Gap of a frustration-free condensate with 4 modes

N bosons with annihilators a, b, c, d have the Hamiltonian H/N, where H = 2B₁†B₁ + B₂†B₂ + B₃†B₃ + 2B₄†B₄ + B₅†B₅ + B₆†B₆ + 2B₇†B₇ and
B₁ = a² − bd
B₂ = ab − ac
B₃ = ab − ad
B₄ = ab − cd
B₅ = b² − c²
B₆ = b² − d²
B₇ = cd − d²
Bound the least nonzero level Δ as N → ∞.

All bounds are rounded outwards (lower ones down, upper ones up). The percentage width comes from the printed bounds.

H is a sum of positive terms hᵢⱼ, one for each pair of particles. On monomials in the creation operators it acts by differentiation, and is an integer matrix. Two particles: H = [[4,−2], [−4,2]] on a²,bd; H = [[4,−1,−1,0,0,−2,0], [−1,1,0,0,0,0,0], [−1,0,1,0,0,0,0], [0,0,0,4,−2,0,−2], [0,0,0,−2,2,0,0], [−2,0,0,0,0,4,−4], [0,0,0,−2,0,−2,6]] on ab,ac,ad,b²,c²,cd,d²; and H = 0 on any other pair. So a pair term has norm at most 8.904.

Upper bounds. A condensate φ on which every B vanishes has zero energy. Move one boson to an eigenvector of the weighted sum of ∇B∇Bᵀ/|φ|². That state is an eigenstate of H/N up to an error of order 1/√N, so each nonzero eigenvalue x is at least Δ. For example, by amplitudes a:b:c:d,
1:1:1:1 has [[10,−2,−2,−6], [−2,14,−7,−5], [−2,−7,9,0], [−6,−5,0,11]]/4, x(16x³ − 176x² + 601x − 622) = 0, so Δ ≤ 1.957.

Lower bounds. H² sums products of pair terms that coincide (≥ 0), share one particle (T) or are disjoint (R ≥ 0). If T + tR ≥ κH for n particles and some fixed t, averaging over the n-subsets of N particles gives T + tR(n − 3)/(N − 3) ≥ κH(N − 2)/(n − 2). For large N the left side is at most H², so Δ ≥ κ/(n − 2).

Lower bounds on Δ as n grows. Knabe's version uses only the n-particle gap ε and the pair term's norm, and the other columns are κ/(n − 2):
n | largest matrix | gap ε of H ≥ | Knabe (ε − 8.904)/(n − 2) | t = 0 | t = 1 | t = 100 | seconds
3 | 20 | 0.6407 | none | fails (≈ −2.2) | fails (≈ −2.2) | fails (≈ −2.2) | 0.02
4 | 35 | 1.871 | none | fails (≈ −1.2) | fails (≈ −0.56) | 0.301 | 0.03
5 | 56 | 3.418 | none | fails (≈ −0.60) | 0.137 | 1.895 | 0.04
7 | 120 | 7.681 | none | fails (≈ −0.074) | 0.752 | 1.930 | 0.06
10 | 286 | 14.67 | 0.720 | 0.243 | 1.17 | 1.942 | 0.4

So 1.942 ≤ Δ ≤ 1.957, a width of 0.77% of the upper bound. A worst state (uncertified) at n = 10, t = 100 has mean composition 25:23:27:25%, against 25:25:25:25% for the best condensate above.